Two coupled potential curves

(a) A particle on the line with two internal states has H = −d²/dx² + [[V₁, C], [C, V₂]] (ħ²/2m = 1), with V₁ = x², V₂ = 9x² − x + 1 and C = x/2. Enclose its lowest energy E₀.
(b) As in (a), with V₂ = 9x² − 4x + 1.

Bounds are rounded outwards (lower ones down, upper ones up). Gaps and percentages come from the rounded numbers as printed.

(a) Each channel obeys −d²/dx² ≥ W′ − W² with a W of its own. So with Uᵢ = Vᵢ + Wᵢ′ − Wᵢ², H ≥ E if U₁ > E and (U₁ − E)(U₂ − E) ≥ C² everywhere.

Take W₁ = W₂ = x, and E = 19/20. Then
  U₁ − E = 1/20
  U₂ − E = 8x² − x + 21/20
  (U₁ − E)(U₂ − E) − C² = 3x²/20 − x/20 + 21/400 = (3/20)(x − 1/6)² + 29/600
so E₀ ≥ 19/20 = 0.95.

Upper bound. Put exp(−a(x − bᵢ)²/2) in channel i, with overlap exp(−a(b₁ − b₂)²/4). For a = 1, b₁ = 0 and b₂ = 1, the channels' energies are 1/2 + 1/2 = 1 and 1/2 + 9/2 + 9 = 14, and their coupling is e^(−1/4)/4. So E₀ ≤ 15/2 − √((13/2)² + e^(−1/2)/16) < 0.9971.

So 0.9500 ≤ E₀ ≤ 0.9971, a gap of 4.8% of the height above the lower adiabatic curve's minimum (0.989). Numerically (uncertified) E₀ ≈ 0.98905. On the same scale the lower bound misses it by 3.9%, and the upper by 0.81%.

(b) Take W₁ = W₂ = x, and E = 14/15. Then
  U₁ − E = 1/15
  U₂ − E = 8x² − 4x + 16/15
  (U₁ − E)(U₂ − E) − C² = 17x²/60 − 4x/15 + 16/225 = (1/4)(x − 8/15)² + x²/30
so E₀ ≥ 14/15 > 0.933.

Take W₁ = x and W₂ = 2x − 1, and E = 15/16. Then
  U₁ − E = 1/16
  U₂ − E = 5x² + 17/16
  (U₁ − E)(U₂ − E) − C² = x²/16 + 17/256
so E₀ ≥ 15/16 > 0.937.

For a = 1, b₁ = 0 and b₂ = 1, the channels' energies are 1/2 + 1/2 = 1 and 1/2 + 9/2 + 6 = 11, and their coupling is e^(−1/4)/4. So E₀ ≤ 6 − √(5² + e^(−1/2)/16) < 0.997.

So 0.937 ≤ E₀ ≤ 0.997, a gap of 6.1% of the height above the lower adiabatic curve's minimum (0.987). Numerically (uncertified) E₀ ≈ 0.9873. On the same scale the lower bounds 0.933 and 0.937 miss it by 5.5% and 5.1%, and the upper by 0.98%.